Temple's bound for an excited level of LiHeH₆¹⁰⁺ as a hexagonal umbrella

Nucleus 1 (charge 3) is at (0,0,0); nuclei 2–7 (charge 1) are at height z = −1, 2 from the z axis, at azimuths 0°, 60°, …, 300°; nucleus 8 (charge 2) is at (0,0,2.4). They are held fixed. An electron in ℝ³, at distances r₁, …, r₈ from them, has H = −½Δ − 3/r₁ − 1/r₂ − … − 1/r₇ − 2/r₈ in atomic units. We enclose the lowest level E that transforms like cos 3φ (φ is the azimuth) under C₆v, about the centroid, from a trial function's mean ⟨H⟩ and variance σ².

Bounds are rounded outwards (lower ones down, upper ones up), and gaps come from the printed numbers. Each basis's ⟨H⟩ and Eckart's numerator are rounded up, and ρ and Eckart's denominator down.

The point group C₆v makes the sites within {2–7} equivalent. The distances, which the sums use unrounded, are
site | to 1 | to 2 | to 3 | to 4 | to 5 | to 6 | to 7 | to 8 | others' charge/distance, summed
1 | 0 | 2.24 | 2.24 | 2.24 | 2.24 | 2.24 | 2.24 | 2.4 | 3.52
2 | 2.24 | 0 | 2 | 3.46 | 4 | 3.46 | 2 | 3.94 | 3.68
8 | 2.4 | 3.94 | 3.94 | 3.94 | 3.94 | 3.94 | 3.94 | 0 | 2.77

All trial functions below have E's symmetry. If ρ is at most the next level of that symmetry, then ⟨(H−E)(H−ρ)⟩ ≥ 0, so E ≥ ⟨H⟩ − σ²/(ρ − ⟨H⟩) once ⟨H⟩ < ρ. Birman–Schwinger with N Sturmian shells on each of the 8 sites and a bounded tail certifies these floors under the first three such levels:
N | lowest | second | third | time
2 | −9.38 | −7.34 | −7.34 | 20 ms
4 | −4.57 | −3.22 | −3.13 | 10 ms
6 | −3.53 | −2.39 | −2.19 | 20 ms
8 | −3.31 | −2.23 | −2.01 | 50 ms
12 | −3.26 | −2.20 | −1.97 | 0.2 s
18 | −3.241 | −2.187 | −1.964 | 3.8 s
So take ρ = −2.19.

As a first trial function u, add up
10e^(−0.4rᵢ²) + 10e^(−2rᵢ²) + 3e^(−12rᵢ²) for i = 2,4,6, and its negative for i = 3,5,7.
With T = −½Δ and V = T − H, normalized u has ⟨T⟩ = 1.867, ⟨V⟩ = 5.023, ‖Tu‖² = 6.049, 2⟨Tu,Vu⟩ = 23.716 and ⟨V²⟩ = 28.272. So ⟨H⟩ is in [−3.156, −3.155] and σ² = ‖Hu‖² − ⟨H⟩² ≈ 6.049 − 23.716 + 28.272 − 9.957, from unrounded integrals, is at most 0.648, which gives E ≥ −3.156 − 0.648/0.965 ≥ −3.83.

Now give each site Gaussians with exponents 0.04×2.5ʲ, j = 0–32 for s, 0–16 for p, 0–7 for d and 2–5 for f, and keep their combinations of that symmetry; the interval integrals take 15 s. Temple uses the Ritz vector, and Lehmann's bound is Temple's maximized over the basis, which grows in j or in angular momentum, whichever gives the smaller σ². The split is the percentage of σ² within 0.06 of a site, from 0.06 to 0.6, and beyond 0.6 (uncertified).
basis | size | ⟨H⟩ | σ² ≤ | split | Temple | Lehmann | its gap/(−E)
s, j≤4 | 5 | −3.155 | 0.978 | 37/48/15 | −4.17 | −3.82 | 21%
s, j≤7 | 8 | −3.181 | 0.441 | 69/12/19 | −3.63 | −3.52 | 10%
s, j≤11 | 12 | −3.182 | 0.160 | 39/7/54 | −3.35 | −3.32 | 4.3%
sp, j≤11 | 36 | −3.2285 | 0.0852 | 67/3/30 | −3.311 | −3.301 | 2.2%
sp, j≤16 | 51 | −3.2285 | 0.0348 | 19/7/74 | −3.263 | −3.255 | 0.82%
spd, j≤16 | 75 | −3.2348 | 0.0149 | 44/8/48 | −3.250 | −3.247 | 0.38%
spdf, j≤16 | 99 | −3.23593 | 0.00625 | 95/1/4 | −3.2420 | −3.2411 | 0.16%
spdf, j≤21 | 104 | −3.235930 | 0.000932 | 65/6/29 | −3.23683 | −3.23674 | 0.025%
spdf, j≤26 | 109 | −3.235930 | 0.000399 | 17/15/68 | −3.23632 | −3.23624 | 0.0096%
spdf, j≤32 | 115 | −3.235930 | 0.000342 | 3/17/80 | −3.23626 | −3.23618 | 0.0077%
In the last row Temple's bound is 0.000342/1.05 ≈ 0.00033 under ⟨H⟩, and beats the Sturmian floor −3.241.

Raising the top exponent from 93132 to 9.1×10⁶ divides σ² by 6.7 and lifts Temple's bound by 0.0052, while the unrounded ⟨H⟩ moves by 2×10⁻⁹.

Leaving out some of the 115 functions moves the two unrounded bounds as follows:
left out | ⟨H⟩ rises by | Lehmann falls by
j>11 | 2.2×10⁻⁶ | 0.023
exponents up to 0.1 | 4.9×10⁻⁶ | 1.5×10⁻⁵
p | 0.0030 | 0.0092
d | 0.00052 | 0.0020
f | 0.0011 | 0.0042
those on {1} | 0.00023 | 0.0015
those on {2–7} | 0.36 | 0.40
those on {8} | 2.7×10⁻⁶ | 6.7×10⁻⁶

The second level's floor from N = 2, −7.34, is under E itself and can't serve as ρ. With ρ = −3.22 from N = 4, Temple's last gap would be 0.021 in place of 0.00033. Lehmann's method with two levels under ρ = −1.97 gives E ≥ −3.23614. Its floor for the second level of this symmetry is no better than the Sturmian one, which, with the second Ritz value, puts that level in [−2.1870, −2.1852], which is [1.0489, 1.0510] above E. By Eckart's inequality, at most (⟨H⟩ − E)/(ρ − E) ≤ 0.00021/1.04 ≤ 0.00021 of the last Ritz vector's squared norm lies outside the true state. Altogether −3.23614 ≤ E ≤ −3.23593.